Two-dimensional H in a strip of width 0.45: a lower bound from the local energy, built term by term

An electron moves in the xz plane at distance r from a nucleus of charge 1 fixed at the origin. A hard wall confines it to −0.15 ≤ z ≤ 0.3. E is the ground-state energy. In atomic units
  H = −∇²/2 + V, with V = −1/r.
A large variational calculation gives E ≈ 18.7126 (computed). The task is to prove a lower bound without a basis set.

The configurations are |z| ≤ r with −0.15 ≤ z ≤ 0.3. The lowest state is unique and has no nodes, so it is a function of r and z. With Δ = ∇²,
  |∇r|² = 1, |∇z|² = 1, ∇r·∇z = z/r, Δr = 1/r, Δz = 0.

The local energy of φ = exp(−S) is
  W = Hφ/φ = V + ΔS/2 − |∇S|²/2.
For any state ψ of this form, integration by parts gives ⟨ψ|H − W|ψ⟩ = ∫|∇ψ − ψ∇φ/φ|²/2 ≥ 0, so E ≥ inf W (Barta's inequality). Here S must be finite inside the region. It may have cusps, but no kink across a line, which would add a delta function to W. W is concave in the coefficients of S, so optimizing them is a convex problem with one constraint for each configuration, and only a few constraints are active. Adding a multiple of f to S changes W at the rate Δf/2 − ∇S·∇f. It can raise the best bound by at most its coefficient times the sum of these rates, weighted by the active constraints' Lagrange multipliers. Limits are for ε → 0⁺. Where W diverges, the constraint is that its leading coefficient is not negative, and the rates are those of that coefficient. The rates use the printed coefficients. Multipliers and optimized values are only computed. The multipliers add up to 1, apart from those where W diverges, and negligible ones are left out. “Proved” means that W ≥ the bound, with its denominators cleared, was verified rigorously for all configurations by Bernstein subdivision. Proved bounds are rounded down, and the gaps and their percentages come from the bounds and E as printed.

Start with S = αr + βz + γ ln(0.15 + z) + δ ln(0.3 − z), for which
  W = (α − 2)/(2r) − α²/2 − δ/(2(0.3 − z)²) − γ/(2(0.15 + z)²) − (β − δ/(0.3 − z) + γ/(0.15 + z))²/2 − αz(β − δ/(0.3 − z) + γ/(0.15 + z))/r.
With δ = −1, γ = −0.8, β = −0.8 and α = 2.1, E ≥ 12.4 is proved, which leaves a gap of 6.3 to the computed E.
At the optimum, the active constraints are:
  (1) r = 0.18, z = 0.18 (along +z): multiplier 0.51
  (2) r = 0.041, z = −0.041 (along −z): multiplier 0.49
Constraint (1) lies on r = z, where
  W = (α − 2)/(2z) − 50δ/(3 − 10z)² − γ/(2(0.15 + z)²) − (α + β − 10δ/(3 − 10z) + γ/(0.15 + z))²/2.

Each new term comes from a scan of simple ones, with constants sized from the variational wave function. Every candidate in turn is added, with all the coefficients roughly optimized, and one is picked by how much of the gap it closes, with a penalty for a long Δf. The other candidates shown are sampled afterwards, favouring those that gain, but leaving out any that beat it or nearly tie. Pairs of the candidates shown are tried too, though some may be skipped. A pair is kept only if it looks clearly better than those tried that include the term picked and have no tiny coefficient. The search also tries dropping a term that it added earlier, or changing any constant in it. These tries are reported only when they are adopted.

Round 1. About 50 candidates are tried for a term ηf, including these:
  f = ln(0.1 + r), Δf = 1/(r(0.1 + r)) − 1/(0.1 + r)².
  f = ln(0.3 + r²), Δf = 4/(0.3 + r²) − 4r²/(0.3 + r²)².
  f = z²/(0.2 + r)², Δf = 2/(0.2 + r)² − 10z²/(r(0.2 + r)³) + 6z²/(0.2 + r)⁴.
  f = z/(0.1 + r), Δf = 2z/(0.1 + r)³ − 3z/(r(0.1 + r)²).
  f = ln(0.1 + r²), Δf = 40/(1 + 10r²)².
With all the coefficients optimized again:
  f | rates at (1), (2) | weighted sum | best η | bound
  ln(0.1 + r) | −22, 9.5 | −6.6 | −0.069 | 13.0
  ln(0.3 + r²) | −2.4, 4.6 | 1.0 | 0.53 | 13.1
  z²/(0.2 + r)² | −14, −4.5 | −9.3 | −0.40 | 16.0
  z/(0.1 + r) | −20, 98 | 38 | 0.074 | 14.1
  ln(0.1 + r²) | −8.2, 13 | 2.2 | 0.25 | 13.1
Keep z²/(0.2 + r)², so that S = αr + βz + γ ln(0.15 + z) + δ ln(0.3 − z) + ηz²/(0.2 + r)².
With η = −0.4, δ = −1, γ = −1, β = −0.02 and α = 2.4, E ≥ 16 is proved, which leaves a gap of 2.7.
At the optimum, the active constraints are:
  (1) r = 0.244, z = 0.088 (at 69° to +z): multiplier 0.7
  (2) r = 0.038, z = −0.038 (along −z): multiplier 0.22
  (3) r = 0.224, z = 0.224 (along +z): multiplier 0.08
  (4) r = 0.15, z = ε − 0.15 (at the wall, along −z): ε²W → −γ²/2 − γ/2, multiplier 11
  (5) r = 0.3, z = 0.3 − ε (at the wall, along +z): ε²W → −δ²/2 − δ/2, multiplier 8.6
Constraint (2) lies on r = −z, where
  W = (2 − α)/(2z) + 25η/(1 − 5z)² + 625ηz/(1 − 5z)³ + 1875ηz²/(1 − 5z)⁴ − 50δ/(3 − 10z)² − γ/(2(0.15 + z)²) − (α − β − 50ηz/(1 − 5z)² − 250ηz²/(1 − 5z)³ + 10δ/(3 − 10z) − γ/(0.15 + z))²/2.

Round 2. About 50 candidates are tried for a term ζf, including these:
  f = z², Δf = 2.
  f = 1/(0.2 + r − z), Δf = −1/(r(0.2 + r − z)²) + 4/(0.2 + r − z)³ − 4z/(r(0.2 + r − z)³).
  f = z³/(0.5 + r), Δf = 6z/(0.5 + r) − 7z³/(r(0.5 + r)²) + 2z³/(0.5 + r)³.
  f = z/(0.1 + r)², Δf = 6z/(0.1 + r)⁴ − 6z/(r(0.1 + r)³).
  f = ln(3/1000 + z²), Δf = 2/(3/1000 + z²) − 4z²/(3/1000 + z²)².
With all the coefficients optimized again:
  f | rates at (1), (2), (3), (4), (5) | weighted sum | best ζ | bound
  z² | 0.82, 0.40, −4.6, 0, 0 | 0.29 | 0.32 | 16.09
  1/(0.2 + r − z) | 24, 230, −56, 0, 0 | 63 | 0.015 | 16.80
  z³/(0.5 + r) | 0.31, −0.13, −1.7, 0, 0 | 0.052 | no gain (meaning under about 1% of what is left to gain)
  z/(0.1 + r)² | −5.5, 1000, 18, 0, 0 | 220 | 0.0050 | 16.65
  ln(3/1000 + z²) | −58, −57, −120, 0, 0 | −63 | −0.0018 | 16.14
Keep 1/(0.2 + r − z), so that S = αr + βz + γ ln(0.15 + z) + δ ln(0.3 − z) + ηz²/(0.2 + r)² + ζ/(0.2 + r − z).
With ζ = 0.015, η = −0.34, δ = −1, γ = −1, β = −0.29 and α = 2.38, E ≥ 16.78 is proved, which leaves a gap of 1.9.
At the optimum, the active constraints are:
  (1) r = 0.328, z = 0.074 (at 77° to +z): multiplier 0.79
  (2) r = 0.187, z = 0.187 (along +z): multiplier 0.12
  (3) r = 0.075, z = −0.075 (along −z): multiplier 0.07
  (4) r = 0.005, z = −0.005 (along −z): multiplier 0.02
  (5) r = 0.3, z = 0.3 − ε (at the wall, along +z): ε²W → −δ²/2 − δ/2, multiplier 14
  (6) r = 0.15, z = ε − 0.15 (at the wall, along −z): ε²W → −γ²/2 − γ/2, multiplier 12

Round 3. About 50 candidates are tried for a term κf, including these:
  f = z³/(0.5 + r)², Δf = 6z/(0.5 + r)² − 14z³/(r(0.5 + r)³) + 6z³/(0.5 + r)⁴.
  f = 1/(0.1 + r + z), Δf = −1/(r(0.1 + r + z)²) + 4/(0.1 + r + z)³ + 4z/(r(0.1 + r + z)³).
  f = z².
  f = z⁴, Δf = 12z².
  f = z³, Δf = 6z.
With all the coefficients optimized again:
  f | rates at (1), (2), (3), (4), (5), (6) | weighted sum | best κ | bound
  z³/(0.5 + r)² | 0.31, −0.85, 0.10, −0.056, 0, 0 | 0.15 | no gain
  1/(0.1 + r + z) | 23, 93, −670, −10000, 0, 0 | −220 | −0.0019 | 16.94
  z² | 0.99, −1.8, −0.89, 0.94, 0, 0 | 0.52 | 0.61 | 16.98
  z⁴ | 0.033, 0.013, 0.012, 0.00015, 0, 0 | 0.028 | 3.6 | 16.86
  z³ | 0.22, −0.23, −0.012, −0.015, 0, 0 | 0.15 | 1.2 | 16.91
Keep z², so that S = αr + βz + γ ln(0.15 + z) + δ ln(0.3 − z) + ηz²/(0.2 + r)² + ζ/(0.2 + r − z) + κz².
With κ = 0.6, ζ = 0.018, η = −0.43, δ = −1, γ = −0.99, β = −0.43 and α = 2.46, E ≥ 16.93 is proved, which leaves a gap of 1.8.
At the optimum, the active constraints are:
  (1) r = 0.293, z = 0.064 (at 77° to +z): multiplier 0.67
  (2) r = 0.217, z = 0.217 (along +z): multiplier 0.16
  (3) r = 0.021, z = −0.004 (at 101° to +z): multiplier 0.11
  (4) r = 0.1, z = −0.1 (along −z): multiplier 0.06
  (5) r = 0.3, z = 0.3 − ε (at the wall, along +z): ε²W → −δ²/2 − δ/2, multiplier 4
  (6) r = ε, z = 0 (at the origin, at 90° to +z): εW → α/2 − 25ζ/2 − 1, multiplier 0.62

Round 4. About 50 candidates are tried for a term νf, including these:
  f = z⁴/(0.1 + r)², Δf = 12z²/(0.1 + r)² − 18z⁴/(r(0.1 + r)³) + 6z⁴/(0.1 + r)⁴.
  f = 1/(0.3 + r + z), Δf = −1/(r(0.3 + r + z)²) + 4/(0.3 + r + z)³ + 4z/(r(0.3 + r + z)³).
  f = z³.
  f = z⁴/(0.1 + r), Δf = 12z²/(0.1 + r) − 9z⁴/(r(0.1 + r)²) + 2z⁴/(0.1 + r)³.
  f = z³/r², Δf = 6z/r² − 8z³/r⁴.
With all the coefficients optimized again:
  f | rates at (1), (2), (3), (4), (5), (6) | weighted sum | best ν | bound
  z⁴/(0.1 + r)² | 0.16, −2.4, 0.0064, −0.90, 0, 0 | −0.33 | −2.1 | 17.42
  1/(0.3 + r + z) | 8.9, 47, −200, −56, 0, −5.6 | −15 | −0.017 | 17.11
  z³ | 0.196, −0.921, −0.0118, 0.283, 0, 0 | −0.00036 | no gain
  z⁴/(0.1 + r) | 0.062, −0.69, 0.00078, −0.14, 0, 0 | −0.077 | −5.3 | 17.22
  z³/r² | 2.2, −16, −26, 29, 0, 0 | −2.2 | no gain
Keep z⁴/(0.1 + r)², so that S = αr + βz + γ ln(0.15 + z) + δ ln(0.3 − z) + ηz²/(0.2 + r)² + ζ/(0.2 + r − z) + κz² + νz⁴/(0.1 + r)².
With ν = −2, κ = 2.6, ζ = 0.03, η = −0.63, δ = −1, γ = −0.945, β = −0.9 and α = 2.786, E ≥ 17.38 is proved, which leaves a gap of 1.3.
At the optimum, the active constraints are:
  (1) r = 0.267, z = 0.114 (at 65° to +z): multiplier 0.65
  (2) r = 0.092, z = −0.008 (at 95° to +z): multiplier 0.18
  (3) r = 0.092, z = −0.092 (along −z): multiplier 0.09
  (4) r = 0.24, z = 0.24 (along +z): multiplier 0.05
  (5) r = 0.008, z = 0.008 (along +z): multiplier 0.03
  (6) r = 0.3, z = 0.3 − ε (at the wall, along +z): ε²W → −δ²/2 − δ/2, multiplier 5.4

Round 5. About 50 candidates are tried for a term τf, including these:
  f = ln(0.1 + r²).
  f = z³/r².
  f = ln(0.03 + r²), Δf = 4/(0.03 + r²) − 4r²/(0.03 + r²)².
  f = ln(0.3 + r + z), Δf = 1/(r(0.3 + r + z)) − 2/(0.3 + r + z)² − 2z/(r(0.3 + r + z)²).
  f = z/(0.03 + r²), Δf = 8r²z/(0.03 + r²)³ − 8z/(0.03 + r²)².
  f = 1/(0.5 + r − z), Δf = −1/(r(0.5 + r − z)²) + 4/(0.5 + r − z)³ − 4z/(r(0.5 + r − z)³).
With all the coefficients optimized again:
  f | rates at (1), (2), (3), (4), (5), (6) | weighted sum | best τ | bound
  ln(0.1 + r²) | −3.0, 12, −11, −41, 20, 0 | −2.2 | −0.090 | 17.52
  z³/r² | 2.9, −2.7, 27, −20, −120, 0 | −0.77 | no gain
  ln(0.03 + r²) | −11, 27, −38, −80, 67, 0 | −7.7 | −0.038 | 17.57
  ln(0.3 + r + z) | −8.09, 11.4, 18.1, −41.8, 183, 0 | 1.8 | 0.13 | 17.55
  z/(0.03 + r²) | −16, 120, 430, 15, −7.1, 0 | 50 | 0.011 | 17.79
  1/(0.5 + r − z) | 2.1, 14, 71, −8.3, −250, 0 | 2.4 | 0.041 | 17.48
Keep z/(0.03 + r²), so that S = αr + βz + γ ln(0.15 + z) + δ ln(0.3 − z) + ηz²/(0.2 + r)² + ζ/(0.2 + r − z) + κz² + νz⁴/(0.1 + r)² + τz/(0.03 + r²).
With τ = 0.01, ν = −2.2, κ = 3.3, ζ = 0.026, η = −0.58, δ = −1, γ = −0.921, β = −1.176 and α = 2.678, E ≥ 17.75 is proved, which leaves a gap of 0.96.

In all, S = 2.678r − 1.176z − 0.921 ln(0.15 + z) − ln(0.3 − z) − 0.58z²/(0.2 + r)² + 0.026/(0.2 + r − z) + 3.3z² − 2.2z⁴/(0.1 + r)² + 0.01z/(0.03 + r²)
gives E ≥ 17.75. The gap is 15% of the first one. Optimized, all the terms give 17.79, and leaving out one that was added earlier would give:
  without z²/(0.2 + r)²: 14.3
  without 1/(0.2 + r − z): 16.99
  without z²: 16.86
  without z⁴/(0.1 + r)²: 17.25